Two electrons and a fixed charge of −0.5 in a trap: bounding the radial correlation from both sides by a moment bootstrap

Electrons 1 and 2 move around a fixed centre of charge −0.5. Their distances from it are a and b, and from each other u, and ∇ acts on the coordinates of both. A harmonic trap of frequency 1.5 pulls both towards the centre. E is the ground-state energy. In atomic units
  H = −∇²/2 + V, with V = 1/(2a) + 1/(2b) + 1/u + 9a²/8 + 9b²/8.
Take it as known from a trial state that E ≤ 6.6464. The trial state's other means are not bounds, however. The task is to bound the radial correlation in the exact state, without a basis set.

The configurations are |a − b| ≤ u ≤ a + b. The cosines of the triangle's angles at 1, 2 and the centre are c₁ = (a² + u² − b²)/(2au), c₂ = (b² + u² − a²)/(2bu) and c = (a² + b² − u²)/(2ab). The lowest state is unique and has no nodes, so it is a function of a, b and u that is symmetric in a and b. With Δ = ∇²,
  |∇a|² = 1, |∇b|² = 1, |∇u|² = 2, ∇a·∇b = 0, ∇a·∇u = c₁, ∇b·∇u = c₂, Δa = 2/a, Δb = 2/b, Δu = 4/u.
The quantity to bound is the mean of O = (a − b)². In the trial state, which comes from a large variational calculation, this mean is about 0.35 (computed).

Let ψ be the lowest state, ⟨X⟩ the mean of X with weight |ψ|², and g = ∇ ln ψ. For any function f, ⟨f(H − E)⟩ = 0, which after integrating by parts reads
  ⟨f|g|²/2 + f(V − E) − Δf/4⟩ = 0.
For any vector field Y, integrating by parts gives
  ⟨Y·g + div Y/2⟩ = 0,
where div(h∇v) = ∇h·∇v + hΔv. Here Y and ∇f must stay bounded near the charges, have no jumps, and grow at most like a power, so that no boundary term is left. The bootstrap keeps a few of these identities, forgets that they come from a wave function, and allows any probability distribution of the configuration and of g that satisfies them. The bound is the most extreme mean of any allowed distribution. An identity that this distribution already satisfies can't improve it alone. One that it violates may not either, if other distributions tie with it. To prove a bound, add the identities with multipliers, so that f and Y become sums, and κ multiplies the virial theorem, ⟨|g|²/2 − V′/2⟩ = 0, where V′ is the derivative of V with respect to a dilation, which multiplies each term by its degree in length. Completing the square in g gives
  ⟨f(V − E) − κV′/2 − Δf/4 + div Y/2 − |Y|²/(2(f + κ))⟩ ≤ 0, provided that f ≥ 0 and f + κ ≥ 0.
As f ≥ 0, this stays true with E raised to 6.6464. Call the function in these brackets U. Then if O + U ≥ C everywhere, ⟨O⟩ ≥ C, and if O − U ≤ C everywhere, ⟨O⟩ ≤ C. “Proved” means that this was verified rigorously for all configurations by Bernstein subdivision. Proved bounds are rounded outwards. Limits are for ε → 0⁺, and a vanishing probability can still add to a mean that is large there. The distributions are rounded, so they meet even the kept identities only to within about 3% of their terms.

Each round scans a list of 25 simple identities for single additions, taking each f with its matching Y. It also looks for groups, by adding all the identities up to some degree and, if they gain, dropping the least useful in turn. It sets aside additions that gain too little, are numerically doubtful, or would bring more than 8 new identities or 18 in all. Of the rest it keeps the one with the largest estimate of ln(old gap/new gap)/(n + 1), even if another has a better bound. Here n is the number of identities added, and the gap is to the trial state's mean of O. Any other additions shown are picked afterwards, and only if their bounds are worse and don't nearly tie. The tests on the distributions also come afterwards, and play no part in the choice.

First the lower bound. Start with (1) and (2):
  (1) f = 1: ⟨|g|²⟩/2 + ⟨1/a⟩/2 + ⟨1/b⟩/2 + ⟨1/u⟩ + 9⟨a²⟩/8 + 9⟨b²⟩/8 − E = 0.
  (2) Y = ∇a + ∇b: ⟨∇a·g⟩ + ⟨∇b·g⟩ + ⟨1/a⟩ + ⟨1/b⟩ = 0.
These alone give nothing beyond the range of O itself (computed).

Round 1. Some of the candidate identities:
  (3) Y = u∇u: ⟨u∇u·g⟩ + 3 = 0.
  (4) Y = a∇b + b∇a: ⟨b∇a·g⟩ + ⟨a∇b·g⟩ + ⟨a/b⟩ + ⟨b/a⟩ = 0.
  (5) Y = ∇u: ⟨∇u·g⟩ + 2⟨1/u⟩ = 0.
  (6) f = u: ⟨u|g|²⟩/2 − ⟨1/u⟩ + 1 + ⟨u/a⟩/2 + ⟨u/b⟩/2 + 9⟨a²u⟩/8 + 9⟨b²u⟩/8 − E⟨u⟩ = 0.
  (7) Y = u∇a + u∇b: ⟨u∇a·g⟩ + ⟨u∇b·g⟩ + ⟨c₁ + c₂⟩/2 + ⟨u/a⟩ + ⟨u/b⟩ = 0.
  (8) f = a + b: ⟨(a + b)|g|²⟩/2 − ⟨1/a⟩/2 − ⟨1/b⟩/2 + 1 + ⟨a/b⟩/2 + ⟨a/u⟩ + ⟨b/a⟩/2 + ⟨b/u⟩ + 9⟨a³⟩/8 + 9⟨a²b⟩/8 + 9⟨ab²⟩/8 + 9⟨b³⟩/8 − E⟨a + b⟩ = 0.
  (9) Y = a∇a + b∇b: ⟨a∇a·g⟩ + ⟨b∇b·g⟩ + 3 = 0.
Adding identities to those kept so far would give (computed):
  (3): no gain (meaning under about 1% of what is left to gain)
  (4): no gain
  (5): no gain
  (3), (4), (5), (6), (7), (8) and (9): ⟨O⟩ ≥ 0.20
Keep (3), (4), (5), (6), (7), (8) and (9). Leaving one of them out would give, for example (computed):
  (3), (4), (5), (6), (7) and (8) alone: no gain
  (3), (5), (6), (7), (8) and (9) alone: no gain
With f = 3.456 + 0.05a + 0.05b + 0.15u and Y = (−1.63 + 6.5a − 0.4b + 0.3u)∇a + (−1.63 − 0.4a + 6.5b + 0.3u)∇b + (0.19u − 1.155)∇u, ⟨O⟩ ≥ 0.192 is proved.
The allowed distribution with the smallest ⟨O⟩ is about this one (computed), which no wave function has:
  probability 0.485 at a = 1.04, b = 0.41, u = 1.03 (77° apart as seen from the centre), with g = −1.43∇a − 0.25∇b + 0.26∇u
  probability 0.28 at a = 1.32, b = 1.31, u = 1.28 (58° apart as seen from the centre), with g = −1.8∇a − 1.78∇b + 0.24∇u
  probability 0.23 at a = 1.35, b = 1.35, u = 2.7 (in line on opposite sides of the centre), with g = −1.86∇a − 1.86∇b + 0.16∇u
  probability 0.005 at a = 2, b = 2, u = 1 (29° apart as seen from the centre), with g = −2.86∇a − 2.86∇b + 0.25∇u
  probability 0.0029ε at a = 80 + ε, b = ε, u = 80 (electron 2 at the centre, in line on the same side of the centre), with g = −27.9∇a + 0.49∇b − 0.72∇u

Round 2. Some of the candidate identities, tested on this distribution with E = 6.6464:
  (10) Y = au∇a + bu∇b: ⟨au∇a·g⟩ + ⟨bu∇b·g⟩ + 3⟨u⟩ + ⟨ac₁⟩/2 + ⟨bc₂⟩/2 = 0.
    Here the left side is −2.87 − 2.28 + 4.45 + 0.48 + 0.26 ≈ 0.04.
  (11) Y = a²∇a + b²∇b: ⟨a²∇a·g⟩ + ⟨b²∇b·g⟩ + 2⟨a⟩ + 2⟨b⟩ = 0.
    Here the left side is −2.21 − 1.59 + 2.39 + 1.77 ≈ 0.36.
  (12) The virial theorem, from ⟨[H, G]⟩ = 0 for the generator G of dilations: ⟨|g|²⟩/2 + ⟨1/a⟩/4 + ⟨1/b⟩/4 + ⟨1/u⟩/2 − 9⟨a²⟩/8 − 9⟨b²⟩/8 = 0.
    Here the left side is 1.87 + 0.21 + 0.39 + 0.39 − 1.63 − 1.13 ≈ 0.10.
Adding identities to those kept so far would give (computed):
  (10): ⟨O⟩ ≥ 0.215
  (11): ⟨O⟩ ≥ 0.237
  (12): ⟨O⟩ ≥ 0.201
Keep (11). With f = 1.865 + 0.1a + 0.1b + 0.096u and Y = (−0.879 + 3.6a − 0.3b + 0.202u + 0.2a²)∇a + (−0.879 − 0.3a + 3.6b + 0.202u + 0.2b²)∇b + (0.1u − 0.66)∇u, ⟨O⟩ ≥ 0.234 is proved.
The allowed distribution with the smallest ⟨O⟩ is about this one (computed), which no wave function has:
  probability 0.472 at a = 1.11, b = 1.09, u = 1.37 (77° apart as seen from the centre), with g = −1.49∇a − 1.46∇b + 0.24∇u
  probability 0.21 at a = 1.275, b = 1.275, u = 2.55 (in line on opposite sides of the centre), with g = −1.76∇a − 1.76∇b + 0.17∇u
  probability 0.21 at a = 0.48, b = 0.48, u = 0.72 (97° apart as seen from the centre), with g = −0.442∇a − 0.442∇b + 0.29∇u
  probability 0.1 at a = 2.14, b = 0.61, u = 1.53 (in line on the same side of the centre), with g = −3.44∇a − 0.46∇b + 0.22∇u
  probability 0.008 at a = 0.82, b = 0.08, u = 0.74 (in line on the same side of the centre), with g = −1.15∇a + 0.34∇b + 0.29∇u
  probability 0.0073ε at a = 50 + ε, b = ε, u = 50 (electron 2 at the centre, in line on the same side of the centre), with g = −59.1∇a + 0.5∇b − 0.37∇u

Round 3. Some of the candidate identities, tested on this distribution with E = 6.6464:
  (13) Y = a∇u + b∇u: ⟨(a + b)∇u·g⟩ + ⟨c₁ + c₂⟩/2 + 2⟨a/u⟩ + 2⟨b/u⟩ = 0.
    Here the left side is −3.83 + 0.66 + 1.55 + 1.32 ≈ −0.30.
  (14) f = u²: ⟨u²|g|²⟩/2 − 3 + ⟨u²/a⟩/2 + ⟨u²/b⟩/2 + ⟨u⟩ + 9⟨a²u²⟩/8 + 9⟨b²u²⟩/8 − E⟨u²⟩ = 0.
    Here the left side is 6.3 − 3.0 + 1.1 + 10.4 + 1.5 + 5.0 + 3.8 − 17.3 ≈ 7.8.
  (15) Y = u²∇u: ⟨u²∇u·g⟩ + 4⟨u⟩ = 0.
    Here the left side is −6.15 + 5.97 ≈ −0.18.
  (16) f = a² + b²: ⟨(a² + b²)|g|²⟩/2 − 3 + ⟨a²/b⟩/2 + ⟨a²/u⟩ + ⟨a⟩/2 + ⟨b²/a⟩/2 + ⟨b²/u⟩ + ⟨b⟩/2 + 9⟨a⁴⟩/8 + 9⟨a²b²⟩/4 + 9⟨b⁴⟩/8 − E⟨a² + b²⟩ = 0.
    Here the left side is 6.5 − 3.0 + 10.0 + 0.9 + 0.6 + 0.4 + 0.6 + 0.5 + 3.8 + 3.2 + 1.4 − 16.1 ≈ 8.8.
  (17) Y = ab∇a + ab∇b: ⟨ab∇a·g⟩ + ⟨ab∇b·g⟩ + 3⟨a⟩/2 + 3⟨b⟩/2 = 0.
    Here the left side is −1.74 − 1.39 + 1.67 + 1.42 ≈ −0.04.
  (12) as above.
    Here the left side is 1.94 + 0.27 + 0.33 + 0.40 − 1.61 − 1.11 ≈ 0.22.
  (18) Y = ab∇u: ⟨ab∇u·g⟩ + 2⟨ab/u⟩ + ⟨ac₂⟩/2 + ⟨bc₁⟩/2 = 0.
    Here the left side is −2.20 + 1.41 + 0.22 + 0.36 ≈ −0.21.
  (19) Y = u²∇a + u²∇b: ⟨u²∇a·g⟩ + ⟨u²∇b·g⟩ + ⟨u²/a⟩ + ⟨u²/b⟩ + ⟨u(c₁ + c₂)⟩ = 0.
    Here the left side is −4.1 − 3.5 + 2.2 + 20.8 + 2.1 ≈ 17.5.
Adding identities to those kept so far would give (computed):
  (12), (13), (14), (15), (16), (17) and (18): ⟨O⟩ ≥ 0.316
  (12): ⟨O⟩ ≥ 0.248
  (13): ⟨O⟩ ≥ 0.249
  (14) and (19): ⟨O⟩ ≥ 0.242
Keep (12), (13), (14), (15), (16), (17) and (18). Leaving one of them out would give, for example (computed):
  (12), (13), (14), (15), (16) and (17) alone: ⟨O⟩ ≥ 0.294
  (13), (14), (15), (16), (17) and (18) alone: ⟨O⟩ ≥ 0.286
With f = 1.2985 + 0.547a + 0.547b + 0.115u + 0.04a² + 0.04b² − 0.02u², Y = (−0.4197 + 2.34a − 0.53b + 0.17u + 1.1a² + 0.9ab)∇a + (−0.4197 − 0.53a + 2.34b + 0.17u + 0.9ab + 1.1b²)∇b + (−0.4903 − 0.4a − 0.4b + 0.39u + 0.18ab − 0.06u²)∇u and κ = 0.26, ⟨O⟩ ≥ 0.314 is proved.
One more round was tried, but did not end in a better proved bound.

Now the upper bound. Start with (1) and (2).
With f = 0.9 and Y = ∇a + ∇b, ⟨O⟩ ≤ 1.74 is proved.
The allowed distribution with the largest ⟨O⟩ is about this one (computed), which no wave function has:
  probability 1 at a = 0.93, b = 0.93, u = 1.86 (in line on opposite sides of the centre), with g = −1.11∇a − 1.11∇b
  probability 1.7ε² at a = 1/ε + ε, b = ε, u = 1/ε (electron 2 at the centre, electron 1 far away, in line on the same side of the centre), with g = −1.11∇a − 1.11∇b

Round 1. Some of the candidate identities, tested on this distribution with E = 6.6464:
  (5) as above.
    Here the left side is −2.22 + 1.08 ≈ −1.14.
  (3) as above.
    Here the left side is −4.13 + 3.00 ≈ −1.13.
  (8) as above.
    Here the left side tends to +∞.
  (4) as above.
    Here the left side is −1.03 − 1.03 + 2.70 + 1.00 ≈ 1.64.
  (9) as above.
    Here the left side is −1.03 − 1.03 + 3.00 ≈ 0.94.
  (7) as above.
    Here the left side is −2.06 − 2.06 + 1.00 + 2.00 + 3.70 ≈ 2.58.
Adding identities to those kept so far would give (computed):
  (3), (4), (5), (8) and (9): ⟨O⟩ ≤ 0.62
  (7): ⟨O⟩ ≤ 1.58
  (5): ⟨O⟩ ≤ 1.54
Keep (3), (4), (5), (8) and (9). Leaving one of them out would give, for example (computed):
  (3), (5), (8) and (9) alone: ⟨O⟩ ≤ 0.94
  (3), (4), (5) and (8) alone: ⟨O⟩ ≤ 1.15
With f = 1.575 + 0.12a + 0.12b and Y = (−0.7 + 2.5a + 0.5b)∇a + (−0.7 + 0.5a + 2.5b)∇b + (0.13u − 0.58)∇u, ⟨O⟩ ≤ 0.63 is proved.
The allowed distribution with the largest ⟨O⟩ is about this one (computed), which no wave function has:
  probability 0.36 at a = 0.88, b = 0.88, u = 1.3 (95° apart as seen from the centre), with g = −1.09∇a − 1.09∇b + 0.23∇u
  probability 0.27 at a = 1.83, b = 0.78, u = 2.61 (in line on opposite sides of the centre), with g = −2.26∇a − 1.15∇b + 0.13∇u
  probability 0.25 at a = 1.82, b = 0.69, u = 1.13 (in line on the same side of the centre), with g = −2.24∇a − 1.03∇b + 0.23∇u
  probability 0.12 at a = 0.45, b = 0.45, u = 0.9 (in line on opposite sides of the centre), with g = −0.386∇a − 0.386∇b + 0.275∇u

Round 2. Some of the candidate identities, tested on this distribution with E = 6.6464:
  (6) as above.
    Here the left side is 3.2 − 0.7 + 1.0 + 0.7 + 1.0 + 4.1 + 1.1 − 10.4 ≈ 0.0.
  (7) as above.
    Here the left side is −2.51 − 1.52 + 0.66 + 1.31 + 2.08 ≈ 0.02.
  (16) as above.
    Here the left side is 6.1 − 3.0 + 1.4 + 1.3 + 0.7 + 0.3 + 0.4 + 0.4 + 6.7 + 2.6 + 0.4 − 17.4 ≈ −0.1.
  (20) Y = a²∇b + b²∇a: ⟨b²∇a·g⟩ + ⟨a²∇b·g⟩ + ⟨a²/b⟩ + ⟨b²/a⟩ = 0.
    Here the left side is −0.85 − 2.22 + 2.73 + 0.53 ≈ 0.19.
  (11) as above.
    Here the left side is −3.85 − 0.58 + 2.64 + 1.51 ≈ −0.28.
  (12) as above.
    Here the left side is 1.77 + 0.24 + 0.35 + 0.37 − 2.29 − 0.66 ≈ −0.22.
  (17) as above.
    Here the left side is −1.71 − 1.05 + 1.98 + 1.13 ≈ 0.35.
Adding identities to those kept so far would give (computed):
  (6) and (7): no gain
  (7): no gain
  (11), (16) and (20): ⟨O⟩ ≤ 0.527
  (12): ⟨O⟩ ≤ 0.613
  (17): ⟨O⟩ ≤ 0.506
Keep (17). With f = 1.246 + 0.2a + 0.2b and Y = (−0.46 + 2a + 0.12b + 0.5ab)∇a + (−0.46 + 0.12a + 2b + 0.5ab)∇b + (0.09u − 0.5)∇u, ⟨O⟩ ≤ 0.512 is proved.
The allowed distribution with the largest ⟨O⟩ is about this one (computed), which no wave function has:
  probability 0.79 at a = 1.42, b = 0.62, u = 1.33 (69° apart as seen from the centre), with g = −1.75∇a − 0.841∇b + 0.23∇u
  probability 0.11 at a = 1.7, b = 1.7, u = 3.4 (in line on opposite sides of the centre), with g = −2.38∇a − 2.38∇b + 0.1∇u
  probability 0.1 at a = 0.45, b = 0.45, u = 0.9 (in line on opposite sides of the centre), with g = −0.417∇a − 0.417∇b + 0.294∇u

Round 3. Some of the candidate identities, tested on this distribution with E = 6.6464:
  (12) as above.
    Here the left side is 1.81 + 0.21 + 0.39 + 0.37 − 2.17 − 0.72 ≈ −0.11.
  (15) as above.
    Here the left side is −7.48 + 6.06 ≈ −1.42.
  (7) as above.
    Here the left side is −2.48 − 1.73 + 0.60 + 1.16 + 2.11 ≈ −0.34.
Adding identities to those kept so far would give (computed):
  (12): ⟨O⟩ ≤ 0.503
  (15): ⟨O⟩ ≤ 0.464
  (7): ⟨O⟩ ≤ 0.491
Keep (15). With f = 1.842 + 0.21a + 0.21b and Y = (−0.627 + 3a + 0.06b + 0.54ab)∇a + (−0.627 + 0.06a + 3b + 0.54ab)∇b + (−0.91 + 0.33u − 0.05u²)∇u, ⟨O⟩ ≤ 0.467 is proved.
One more round was tried, but did not end in a better proved bound.

Together, 0.314 ≤ ⟨O⟩ ≤ 0.467.